Casimir bounds for a Heisenberg magnet on an infinite chain of corner-sharing squares

Site i has spin sᵢ and spin vector Sᵢ (ħ = 1). H is the sum of h over all shifts of the site numbers by multiples of 3. Enclose the ground-state energy per cell, e₀, for
  (a) h = S₁·S₂ + 4S₁·S₃ + S₂·S₄ + 4S₃·S₄, with all spins 3/2
  (b) h = 3S₁·S₂ + 3S₁·S₃ + 4S₂·S₄ + 3S₃·S₄, with all spins 1

Bounds are rounded outwards (lower ones down, upper ones up). Percentages come from the rounded numbers as printed.

(a) Giving each term its own lowest eigenvalue, e₀ ≥ −75/2. Larger blocks can do better, and the addition of angular momenta solves some of them. Translates of a term count as the same term.

If the spins of two groups of sites add up to p ≥ q, the scalar product of their spin vectors is at least −q(p + 1). Allowing stars (a site with some of its neighbours), write h as the sum of the left sides in
  3S₄·(S₃ + S₆) ≥ −3·(3/2)·4 = −18
  S₄·(S₂ + S₃ + S₅ + S₆) ≥ −(3/2)·7 = −21/2
The shared terms add up: 3 + 1 = 4 for S₃·S₄, S₁·S₃. So e₀ ≥ −57/2 = −28.5. Allowing bipartite blocks (two groups with every bond between them) gains nothing.

For an upper bound, take the state, repeated every six sites, with
  S₆ + S₈ + S₉ (spin 9/2) and S₇ coupled to spin 3 down, with scalar product −33/4 and ⟨S₆ᶻ⟩ = ⟨S₈ᶻ⟩ = ⟨S₉ᶻ⟩ = −11/8, ⟨S₇ᶻ⟩ = 9/8
  S₄ᶻ = 3/2, S₅ᶻ = −3/2
In a group of sites at its largest spin p, Sᵢ acts as sᵢ/p times the group's spin, and an inner bond gives sᵢsⱼ. The moments follow from a rule: if spins p and q are coupled to total spin S with Sᶻ = S, the first has the mean z component [S(S+1) + p(p+1) − q(q+1)]/(2S + 2). A bond between separate factors of the state gives ⟨Sᵢᶻ⟩⟨Sⱼᶻ⟩. Two cells give e₀ ≤ [−11/4 + 4·(−11/4) + (−11/8)·(3/2) + 4·(−11/8)·(3/2) + (3/2)·(−3/2) + 4·(3/2)·(−11/8) + (−3/2)·(9/8) + 4·(−11/4)]/2 = −189/8 = −23.625.

Hence −28.5 ≤ e₀ ≤ −23.625, a gap of 21% of the trial energy's depth below the spectrum's mean (at 0). A ring of 6 sites gives −27.139 (uncertified).

(b) Term by term, e₀ ≥ −26.

Allowing stars, write h as the sum of the left sides in
  S₄·S₂ ≥ −1·2 = −2
  3S₄·(S₂ + S₃ + S₅ + S₆) ≥ −3·1·5 = −15
Here 1 + 3 = 4 for S₂·S₄. So e₀ ≥ −17. Allowing bipartite blocks gains nothing.

For an upper bound, take the state, repeated every six sites, with
  S₂ + S₃ + S₅ + S₆ (spin 4) and S₄ coupled to spin 3 up, with scalar product −5 and ⟨S₂ᶻ⟩ = ⟨S₃ᶻ⟩ = ⟨S₅ᶻ⟩ = ⟨S₆ᶻ⟩ = 15/16, ⟨S₄ᶻ⟩ = −3/4
  S₁ᶻ = −1
Two cells give e₀ ≤ [3·(−1)·(15/16) + 3·(−1)·(15/16) + 4·(−5/4) + 3·(−5/4) + 3·(−5/4) + 3·(−5/4) + 4·(15/16)·(−1) + 3·(15/16)·(−1)]/2 = −455/32 ≤ −14.2187.

Hence −17 ≤ e₀ ≤ −14.2187, a gap of 20% of the trial energy's depth below the spectrum's mean (at 0). A ring of 9 sites gives −16.026.